The scattering parameter of the finite-range potential (1 − r⁴)/r in the d wave, bounded by its Born series

In the continuum in three dimensions, H = −∇² + g v(r) (ħ = 1, mass ½), with v(r) = (1 − r⁴)/r for r < 1 and v = 0 beyond. At zero energy and ℓ = 2 the radial function R approaches r² − a/r³. How tightly do N Born terms confine a at g = −15.3 and g = 120, and what changes with ℓ = 3?

Bounds are rounded outwards (lower ones down, upper ones up), as is the limit on the eigenvalues x, but coefficients in formulas go to the nearest. Percentages, except shares of μ, come from the printed numbers.

Expand R/r² = Σ(−g)ⁿfₙ from the free solution f₀ = 1. Later orders are bounded and solve −fₙ₊₁″ − 6fₙ₊₁′/r = v fₙ with fₙ₊₁′(1) = −5fₙ₊₁(1). Then a = m₀g − m₁g² + m₂g³ − …, with mₙ = fₙ₊₁(1).

v f₀ = 1/r − r³
f₁ = 4/25 − r/6 + r⁵/50
m₀ = 1/75 ≈ 0.01333333
v f₁ = 4/(25r) − 1/6 − 4r³/25 + 14r⁴/75 − r⁸/50
f₂ = 83/5625 − 2r/75 + r²/84 + 2r⁵/625 − 7r⁶/2475 + r¹⁰/7500
m₁ = 24/48125 ≈ 0.0004987013
v f₂ = 83/(5625r) − 2/75 + r/84 − 83r³/5625 + 56r⁴/1875 − 1021r⁵/69300 − 2r⁸/625 + 733r⁹/247500 − r¹³/7500
f₃ = 97324/92640625 − 83r/33750 + r²/525 − r³/2016 + 83r⁵/281250 − 28r⁶/61875 + 1021r⁷/5821200 + r¹⁰/46875 − 733r¹¹/43560000 + r¹⁵/2250000
m₂ = 47723/2079000000 ≈ 0.00002295479
m₃ ≈ 1.134520×10⁻⁶, m₄ ≈ 5.772459×10⁻⁸, m₅ ≈ 2.975108×10⁻⁹, m₆ ≈ 1.542557×10⁻¹⁰

These are moments of a positive measure μ on the eigenvalues x of the Birman–Schwinger kernel K = √v (−∇²)⁻¹ √v, and a = ∫ g dμ/(1 + gx). Here Tr K = 4/25 = 0.16 and Tr K² = 22/5625 ≈ 0.0039111, which exceeds each x², so 0 < x < 1/15.9. For g > −15.9, Jensen's inequality for dμ shows that (g/75)/(1 + 72g/1925) is below a for repulsion and above it for attraction. For x dμ it gives a ≤ g/75 − (24g²/48125)/(1 + 47723g/1036800). For (1 − 15.9x)dμ, whose mean is (m₁ − 15.9m₂)/(m₀ − 15.9m₁) ≈ 0.0247448, it gives a ≥ 0.00890925g/(1 + 0.0247448g) + 0.00442408g/(1 + 10g/159). With m₀m₂ − m₁² ≈ 5.7361×10⁻⁸, m₀m₃ − m₁m₂ ≈ 3.6794×10⁻⁹ and m₁m₃ − m₂² ≈ 3.8864×10⁻¹¹, the two-point Gauss rule sharpens the first formula to (g/75 + 0.000356552g²)/(1 + 0.0641440g + 0.000677544g²). Decimals are shown rounded, while these formulas, the Born sums and the bounds use unrounded ones. The tables use such rules for N moments, fixing nodes at the ends of the range as needed (Radau, Lobatto), and gaps are relative to a as found by direct integration.

At g = −15.3 the sector has no bound state, since 15.3 < 15.9:
N | Born sum | lower | upper | gap
1 | −0.2040 | −5.41 | −0.204 | 743%
2 | −0.3207 | −3.30 | −0.476 | 403%
3 | −0.4030 | −2.02 | −0.598 | 203%
4 | −0.4651 | −1.474 | −0.680 | 113%
5 | −0.5135 | −0.962 | −0.6963 | 38%
6 | −0.5517 | −0.773 | −0.70034 | 10%
7 | −0.5820 | −0.7098 | −0.700754 | 1.3%
Direct integration (uncertified) gives −0.700814, so the four-term sum misses by 34% and the Gauss rule by 3.0%.

At g = 120 the series diverges, its radius being below m₀/m₁ ≈ 26.74:
N | Born sum | lower | upper | gap
1 | 1.600 | 0.187 | 1.60 | 370%
2 | −5.581 | 0.291 | 0.760 | 123%
3 | 34.08 | 0.331 | 0.500 | 44%
4 | −201.2 | 0.364 | 0.446 | 21%
5 | 1235 | 0.369 | 0.394 | 6.6%
6 | −7648 | 0.3792 | 0.3902 | 2.9%
7 | 47620 | 0.3797 | 0.3826 | 0.76%
Direct integration (uncertified) gives 0.3814, so the upper bound has 79% of the slack at N = 4. The hard sphere's a ≤ 1 beats the upper bound up to N = 1.

With ℓ = 3, R approaches r³ − a/r⁴, R/r³ = Σ(−g)ⁿfₙ, f₀ = 1 and −fₙ₊₁″ − 8fₙ₊₁′/r = v fₙ with fₙ₊₁′(1) = −7fₙ₊₁(1):
v f₀ = 1/r − r³
f₁ = 4/35 − r/8 + r⁵/60
m₀ = 1/168 ≈ 0.005952381
v f₁ = 4/(35r) − 1/8 − 4r³/35 + 17r⁴/120 − r⁸/60
f₂ = 641/88200 − r/70 + r²/144 + r⁵/525 − 17r⁶/9360 + r¹⁰/10200
m₁ = 11/97461 ≈ 0.0001128657
m₂ = 60097/21612951360, m₃ ≈ 7.565999×10⁻⁸
Now Tr K = 4/35 ≈ 0.11429 and Tr K² = 13/8820 ≈ 0.0014739, so 0 < x < 1/26. For g > −26, 0.00463949g/(1 + 0.0134432g) + 0.00131289g/(1 + g/26) ≤ a ≤ g/168 − (11g²/97461)/(1 + 60097g/2439360). At g = −15.3 that is −0.1382 ≤ a ≤ −0.1334, around the integrated −0.13487, a gap of 3.6% instead of 203%. The Gauss rule (g/168 + 0.000100282g²)/(1 + 0.0358088g + 0.000211846g²) gives a ≤ −0.13473. Numerically, the largest x is 1/33.50 instead of 1/19.18, and its share of μ 43% instead of 57%.